Weighted clusters for the spin-3/2 Heisenberg model on the J₁–J₂ Lieb lattice, J = (1, 1)

Spins 3/2 sit on the infinite J₁–J₂ Lieb lattice. Its 2D cell has three sites (A1, A2, B), and B(0,1) is B shifted by (0,1) cells. Each cell's eight bonds form two symmetry classes:
class 1, J₁ = 1: A1–B, A1–B(0,1), A2–B, A2–B(1,0) (first neighbours, making a connected net)
class 2, J₂ = 1: A1–A2, A1–A2(−1,0), A1–A2(0,1), A1–A2(−1,1) (second neighbours, making a connected net)
H = Σ J Sᵢ·Sⱼ counts each bond once, with ħ = 1. Bound the ground-state energy per site, e.

Bounds are rounded outwards (lower ones down, upper ones up), and a tiny safety margin can shift even round values. Gaps and percentages come from the printed numbers.

Let c₁, c₂ be the means of ⟨S·S⟩ over each class. Then e = (4/3)c₁ + (4/3)c₂. Adding angular momenta shows 4c₁ + 4c₂ ≥ −27/2 on a square pyramid (B, A1, A1(0,−1), A2, A2(−1,0)). Multiplying by 1/3 gives e ≥ −4.5000.

Any state bounds e from above. These repeat a unit along the given cell vectors, perhaps with commuting or disjoint gates on top, so that interval arithmetic can evaluate them on the infinite lattice.
optimized unit | repeated by | e ≤
three unentangled spins | (1,0) (0,1) | −3.375 + 10⁻⁶
three spins with 8 commuting gates exp(−iθSᶻSᶻ), one a bond, in local axes | (1,0) (0,1) | −3.7218
three 8-site clusters | (2,2) (2,−2) | −3.6167
three 8-site clusters joined by ten 2-site gates | (2,2) (2,−2) | −3.7229

For Anderson's cluster bound, spread one cell's total couplings, 4 for c₁ and 4 for c₂, over the matching terms in a cluster, to make an operator W. Averaged over its symmetry copies, ⟨W⟩ = 3e in the ground state, so e ≥ λ/3 for its lowest eigenvalue λ. The weights can be tuned, and other terms added with weights that cancel over equivalent places, since neither changes that average. These are five of 25 clusters tried with tuned weights, each the best trade-off of bound and simplicity in its size range, except IV, picked as a weaker contrast:
I, A1 with three of its six neighbours: A1, B, A2, A2(−1,0)
II, B with its four neighbours: B, A1, A2, A1(0,−1), A2(−1,0)
III, A1 with five of its six neighbours: A1, B, A2, A2(−1,0), A2(0,1), A2(−1,1)
IV, a triangle with two of its eight neighbours and one further site: A1, A2, B, A1(1,0), A2(0,1), B(1,1)
V, A1 with its six neighbours and one further site: A1, B, B(0,1), A2, A2(−1,0), A2(0,1), A2(−1,1), A1(0,−1)

The table has certified lower bounds on e, with the number of free weights in brackets. The gap is from a row's best bound to the best trial state's energy, relative to that energy's magnitude, 3.7229.
cluster | sites | bonds by class | equal weights | tuned weights | added pair terms | added four-site terms | gap | seconds
I | 4 | 3+2 | −5.6667 | −4.5874 (1) | −4.5819 (2) | none free | 23% | 0.1
II | 5 | 4+4 | −4.5001 | none free | none free | none free | 21% | <0.1
III | 6 | 3+4 | −5.2553 | −4.4100 (2) | −4.3878 (6) | −4.3621 (9) | 17% | 0.6
IV | 6 | 4+4 | −5.0818 | −4.8377 (1) | −4.7464 (2) | −4.7123 (3) | 27% | 0.4
V | 8 | 7+6 | −4.6349 | −4.0822 (6) | −4.0626 (18) | not run | 9.1% | 29
On V, tuned weights close 61% of the gap from −4.6349 and added pair terms 2.1%. The 5 sites of II beat the 6 of IV by 0.2122.

Number the sites of V from 1 to 8. Each row's terms share its weight evenly.
for | terms | equal weight | mean in a ground state of that W | tuned weight
c₁ | 1–2 | 4/7 | 0.091 | 1.08
c₁ | 1–3 | 4/7 | 1.866 | 1.08
c₁ | 2–4, 2–5 | 8/7 | −1.752 | 0.92
c₁ | 2–8 | 4/7 | 0.063 | 0
c₁ | 3–6, 3–7 | 8/7 | −2.997 | 0.92
c₂ | 1–4, 1–5 | 4/3 | −2.238 | 2
c₂ | 1–6, 1–7 | 4/3 | −2.412 | 2
c₂ | 4–8, 5–8 | 4/3 | −2.574 | 0
Equal weights let c₁ be −2.997 on 3–6 but 1.866 on the equivalent 1–3. Tuning gives these two terms the weights 0.46 and 1.1, and both means become −0.898 in a mixture of the tuned W's lowest states. For total Sᶻ = 3, 4, 5, 6, 7, W's lowest levels are −12.2525, −12.2525, −12.2525, −12.2464, −12.2354, and no other sector goes below the least of them. With these rounded weights, interval Cholesky factorization proves W ≥ −12.2526, so e ≥ −4.0842. The table's −4.0822 comes from a separate certificate, with the weights tuned to seven decimals.

That optimum still tells apart operators that the lattice makes equivalent. Added terms equalize the set below, the best of up to four tried, using four of the twelve further free weights.
added terms | mean beforehand | weight
(S·S)² on 1–2 | 3.855 | 0.074
(S·S)² on 1–3 | 3.855 | 0.065
(S·S)² on 2–4, 2–5 | 3.217 | −0.08
(S·S)² on 2–8 | 3.942 | 0.018
(S·S)² on 3–6, 3–7 | 3.217 | −0.077
The eight earlier weights are now 1.216, 1.188, 0.784, 0.041, 0.771, 1.998, 1.987, 0.015. With this rounding, W ≥ −12.1927, so e ≥ −4.0643, a gain of 0.0199. The table's −4.0626 comes from a separate certificate, with all 18 free weights tuned to seven decimals.

The best lower bound is the table's entry for V with added pair terms, whose certificate isn't printed. So −4.0626 ≤ e ≤ −3.7229, which is 0.3479 to 0.6876 below the unentangled state's −3.375.
uncertified mean | optimum of cluster V | best trial state | difference × coefficient in e
c₁ | −0.9193 | −0.7633 | 0.2080
c₂ | −2.1276 | −2.0289 | 0.1316
The last column adds up to 0.3396, which differs from cluster V's gap of 0.3397 owing to rounding.

Retuning cluster III, without added terms, at other values of J₂ gives these bounds, beside its uncertified means:
J₂ | e ≥ | c₁ | c₂
0.25 | −2.9428 | −2.29 | 0.33
0.5 | −3.1667 | −1.58 | −1.58
0.75 | −3.7486 | −1.42 | −1.86
1.25 | −5.1373 | −1.04 | −2.25
1.5 | −5.9063 | −0.90 | −2.35
2 | −7.5144 | −0.72 | −2.46
Used as a trial state at another J₂, the original ground state has energy e + ((4/3)c₂)(J₂ − 1), which can't be below that row's bound. Since e ≤ −3.7229, J₂ = 2 gives c₂ ≥ (−7.5144 + 3.7229)/(4/3) ≥ −2.844 and J₂ = 0.5 gives c₂ ≤ (−3.1667 + 3.7229)/(−2/3) ≤ −0.834.